Ten pairs in 20 evenly spaced levels, with a repulsion that is offset near the Fermi level

A grain has 20 twofold levels at ε₁, …, ε₂₀ = 0, 1, …, 19. With b_i† creating a pair in level i and n_i = b_i†b_i = 0 or 1, H = Σ 2ε_i n_i − Σ G_ij b_i†b_j, where G_ij = 0.8 if both i and j lie in 8…13, and −0.8 otherwise. Bound the lowest energy E of 20 electrons that are all paired (184,756 states).

Bounds are rounded outwards (lower ones down, upper ones up). Gaps come from the printed numbers.

The best single filling of ten levels gives E ≤ 90 + 3.2 = 93.2. Second-order perturbation theory lowers that by 0.8²/2 + 0.8²/4 + 0.8²/4 + 0.8²/6 + … (100 terms) ≈ 4.309, to 88.891, which the bounds below show to be over E. ⟨H⟩ is linear in the positive matrix P_ij = ⟨b_i†b_j⟩ of trace 10, and a single pair's energies are ≥ 0.28, 2.30, 4.29, 6.22, …, so E ≥ 10·0.28 = 2.80. Yang's cap of 10·11/20 = 11/2 on P's eigenvalues gives E ≥ (11/2)·0.28 + (9/2)·2.30 ≥ 11.89.

Projected BCS gives E ≤ 88.106 and diagonalization gives E ≤ 86.913, a gain of 6.287 on the single filling, and gaps are shares of that. Minimizing ⟨H⟩ under more and more conditions that every state obeys (⪰ 0 marks a Gram matrix) gives lower bounds:
(1) P ⪰ 0, ⟨n_i⟩ ≤ 1 and Σ⟨n_i⟩ = 10 (210 moments, 80 ms): E ≥ 63.691, gap 369%. This optimum has |P(8,9)| = 1.00, above √((1 − ⟨n₈⟩)(1 − ⟨n₉⟩)) = √((1 − 1.00)(1 − 1.00)), which (2) forbids.
(2) Holes, ⟨b_i b_j†⟩ ⪰ 0 (210 moments, 80 ms): E ≥ 81.981, gap 78%.
(3) Positive density matrices for all 190 sets of two levels (400 moments, 0.6 s): E ≥ 81.981, no gain to these digits.
(4) ⟨n_i n_j⟩ ⪰ 0 and Σ_j ⟨n_i n_j⟩ = 10⟨n_i⟩ (400 moments, 0.6 s): E ≥ 86.390, gap 8.3%. This optimum violates (5), with the eigenvalue −0.0053 at k = 3.
(5) The 40 matrices ⟨m b_i†b_j + (1 − m) b_j b_i†⟩ ⪰ 0, with m = n_k or 1 − n_k and i, j ≠ k (400 moments, 1 s): E ≥ 86.391, gap 8.3%.
At (5), dropping (2) gives 86.236, (3) gives 82.456 and (4) gives 85.505.

Some of the moments at some of these optima (uncertified), beside the trial states':
optimum | (1) | (2) | (4) | projected BCS | diagonalization
⟨n₁⟩ | 1.00 | 0.99 | 0.99 | 1.00 | 0.99
⟨n₇⟩ | 0.00 | 0.92 | 0.95 | 0.96 | 0.96
⟨n₈⟩ | 1.00 | 0.53 | 0.84 | 0.83 | 0.84
⟨n₉⟩ | 1.00 | 0.50 | 0.76 | 0.75 | 0.76
⟨n₁₀⟩ | 1.00 | 0.50 | 0.63 | 0.61 | 0.62
⟨n₁₁⟩ | 0.66 | 0.50 | 0.39 | 0.41 | 0.40
⟨n₁₂⟩ | 0.46 | 0.50 | 0.25 | 0.27 | 0.26
⟨n₁₃⟩ | 0.33 | 0.50 | 0.17 | 0.18 | 0.17
⟨n₁₄⟩ | 0.00 | 0.07 | 0.03 | 0.02 | 0.02
⟨n₂₀⟩ | 0.00 | 0.01 | 0.01 | 0.003 | 0.01
P(10,1) | −0.89 | −0.07 | −0.04 | −0.04 | −0.04
P(10,9) | 1.00 | 0.50 | 0.21 | 0.25 | 0.24
P(10,11) | 0.81 | 0.50 | 0.36 | 0.31 | 0.31
P(10,12) | 0.68 | 0.50 | 0.28 | 0.27 | 0.27
P(10,20) | 0.00 | −0.06 | −0.04 | −0.03 | −0.04
P's top eigenvalue | 8.78 | 3.40 | 1.99 | 1.95 | 1.91

In all, E is 86.391 to 86.913, with the lower bound from step (5), whose own certificate isn't printed. Other sectors are bounded by separate runs of step (5) and of the trial states. A single electron added to level 11 blocks it and brings ε = 10, for an energy of 99.166 to 99.512, while 10 pairs have 86.391 to 86.913 and 11 have 106.166 to 106.582. The first minus the mean of the other two, an odd–even difference, is 2.418 to 3.234, so an unpaired electron in this level costs energy.